Intermediate Hamiltonians for a Coulomb centre inside an attractive shell in two dimensions

In the continuum in two dimensions, H = −½∇² + V(r) in atomic units, with V(r) = −1/r − e^(−(r − 6)²). Bound the lowest level E with m = 0 and with |m| = 1, by splitting off a solvable Coulomb Hamiltonian H₀ and projecting the rest on N functions. Errors, in brackets, are relative to the binding energy.

Bounds are rounded outwards (lower ones down, upper ones up), and the Sturmians' κ and Z in the safe direction. Errors come from the printed numbers; those marked "under" are worst cases, rounded up.

Write H = H₀ + W with W > 0. By Cauchy–Schwarz, W ≥ Σ|i⟩(B⁻¹)ᵢⱼ⟨j| for any N functions, where Bᵢⱼ = ⟨i|1/W|j⟩. Bazley takes H₀'s lowest eigenstates, so the levels are bounded below by those of an N×N matrix, but capped at the first level of H₀ that is left out. Ritz's upper bound uses ⟨i|W|j⟩ in place of B⁻¹. Integrals and eigenvalues are enclosed in interval arithmetic, and errors are measured from the middle of a validated node count's interval. The tables give that matrix's lowest eigenvalue, the cap, and the resulting bounds.

For m = 0, −2.00000026 < E < −2.00000024, and the next level is between −0.6535 and −0.6534. The base potential −7.5/r leaves W = 6.5/r − e^(−(r − 6)²). H₀'s levels begin −112.5, −12.5 and −4.5, and its first two reduced radial functions are √r e^(−15r) and (1 − 10r)√r e^(−5r). In the first, ⟨1/W⟩ ≈ 0.01025641, whose inverse 97.5000 replaces ⟨W⟩ ≈ 195.000. For N = 2, with normalized functions, B ≈ [[0.0102564, −0.00333087], [−0.00333087, 0.0717949]] and B⁻¹ ≈ [[98.9916, 4.59264], [4.59264, 14.1416]].
N | matrix's lowest | cap | lower | Ritz | lower, next level
1 | −15.00 | −12.5 | −15.1 (655%) | 82.6 (4230%) | −12.5 (1810%)
2 | −14.79 | −4.5 | −14.8 (640%) | −0.39 (81%) | −4.50 (589%)
3 | −14.72 | −225/98 | −14.8 (640%) | −1.07 (47%) | −2.30 (252%)
4 | −14.69 | −25/18 | −14.7 (635%) | −1.08 (46%) | −1.389 (113%)
6 | −14.67 | −225/338 | −14.7 (635%) | −1.08 (46%) | −0.819 (25%)

Bound Coulomb states are not complete, but the Sturmians Sₙ, which are √r e^(−κr) times Laguerre polynomials orthonormal in the weight 1/r, are. With a base −Z/r, they make H₀ + ½κ² diagonal, with entries κ(n + 0.5) − Z for n = 0, 1, …. Projecting W on Sₙ/r then proves E ≥ −½κ² if that diagonal plus B⁻¹ is positive, and no omitted entry is negative. Any Z ≥ 7.1 keeps W positive, and Z is taken about as large as the omitted entries allow. The Ritz column uses its own κ, at which −½κ² is its result, with a safety margin of 0.00002%. For N = 1, κ = 5 and Z = 7.5 give the entries −5 and 0, and B⁻¹ ≈ 6.50000 lifts the first to 1.5. For N = 2, κ = 3 and Z = 7.5 give the entries −6, −3 and 0. Then B ≈ [[0.15384615, −2.6002×10⁻¹¹], [−2.6002×10⁻¹¹, 0.15384615]], and the sum [[0.500000, 1.0986×10⁻⁹], [1.0986×10⁻⁹, 3.50000]] has determinant 1.7.
N | κ | Z | lower | Sturmian Ritz | time
1 | 5 | 7.5 | −12.5 (525%) | −1.99999982 (0.000021%) | 80 ms
2 | 3 | 7.5 | −4.50 (125%) | −1.99999982 (0.000021%) | 0.3 s
3 | 2.15 | 7.5 | −2.32 (16%) | −1.99999982 (0.000021%) | 0.5 s
4 | 2.000000133 | 9 | −2.000000267 (under 2×10⁻⁶%) | −1.99999982 (0.000021%) | 0.7 s
From below, one Sturmian beats the best result with six bound states.

For |m| = 1, −0.6381 < E < −0.6380, and the next level is between −0.2010 and −0.2009. With the base −7.5/r, H₀'s levels begin −12.5, −4.5 and −225/98, and its first two reduced radial functions are r^(3/2) e^(−5r) and (1 − 2r)r^(3/2) e^(−3r). In the first, ⟨1/W⟩ ≈ 0.0615385, whose inverse 16.2500 replaces ⟨W⟩ ≈ 21.6667. For N = 2, with normalized functions, B ≈ [[0.0615385, −0.0226765], [−0.0226765, 0.184616]] and B⁻¹ ≈ [[17.0204, 2.09062], [2.09062, 5.67344]].
N | matrix's lowest | cap | lower | Ritz | lower, next level
1 | 3.750 | −4.5 | −4.50 (605%) | 9.17 (1540%) | −4.50 (2140%)
2 | 0.1690 | −225/98 | −2.30 (260%) | 0.342 (154%) | −2.30 (1040%)
3 | −0.1872 | −25/18 | −1.389 (118%) | −0.156 (76%) | −1.39 (592%)
4 | −0.6722 | −225/242 | −0.930 (46%) | −0.268 (58%) | −0.930 (363%)
6 | −0.7954 | −0.5 | −0.796 (25%) | −0.568 (11%) | −0.500 (149%)
The cap sets the lower bound on E at N = 1, 2, 3 and 4.

The deeper base −8.9/r, tuned for N = 6, has the levels −7921/450, −6.3368 and −7921/2450. In its lowest state, ⟨1/W⟩ ≈ 0.0426682, whose inverse 23.4367 replaces ⟨W⟩ ≈ 31.2489. For N = 2, with normalized functions, B ≈ [[0.04266818, −0.01572291], [−0.01572291, 0.1280046]] and B⁻¹ ≈ [[24.5478, 3.01522], [3.01522, 8.18258]].
N | matrix's lowest | cap | lower | Ritz | lower, next level
1 | 5.834 | −6.3368 | −6.34 (894%) | 13.7 (2250%) | −6.34 (3060%)
2 | 0.447 | −7921/2450 | −3.24 (408%) | 0.72 (213%) | −3.24 (1510%)
3 | −0.1256 | −7921/4050 | −1.96 (207%) | −0.086 (87%) | −1.96 (875%)
4 | −0.2689 | −7921/6050 | −1.310 (105%) | −0.219 (66%) | −1.31 (552%)
6 | −0.7078 | −0.704089 | −0.708 (11%) | −0.534 (16%) | −0.705 (251%)
The cap sets the lower bound on E at N = 1, 2, 3 and 4.

With Sturmians, the entries are κ(n + 1.5) − Z. For N = 1, κ = 3 and Z = 7.5 give the entries −3 and 0, and B⁻¹ ≈ 6.50000 lifts the first to 3.5. For N = 2, κ = 2.15 and Z = 7.5 give the entries −4.275, −2.125 and 0.025. Then B ≈ [[0.1538462, −8.067275×10⁻⁷], [−8.067275×10⁻⁷, 0.1538541]], and the sum [[2.22500, 0.0000340825], [0.0000340825, 4.37466]] has determinant 9.7.
N | κ | Z | lower | Sturmian Ritz | time
1 | 3 | 7.5 | −4.50 (605%) | −0.266 (58%) | 0.1 s
2 | 2.15 | 7.5 | −2.32 (264%) | −0.328 (49%) | 0.3 s
3 | 1.67 | 7.5 | −1.395 (119%) | −0.432 (32%) | 0.6 s
4 | 1.37 | 7.5 | −0.939 (47%) | −0.510 (20%) | 0.9 s
6 | 1.189 | 8.9 | −0.707 (11%) | −0.571 (11%) | 1.4 s
From below, six Sturmians beat the best result with six bound states.

Where the rounded working above lands on a short decimal, the bound is taken one unit further out, to allow for the digits not shown.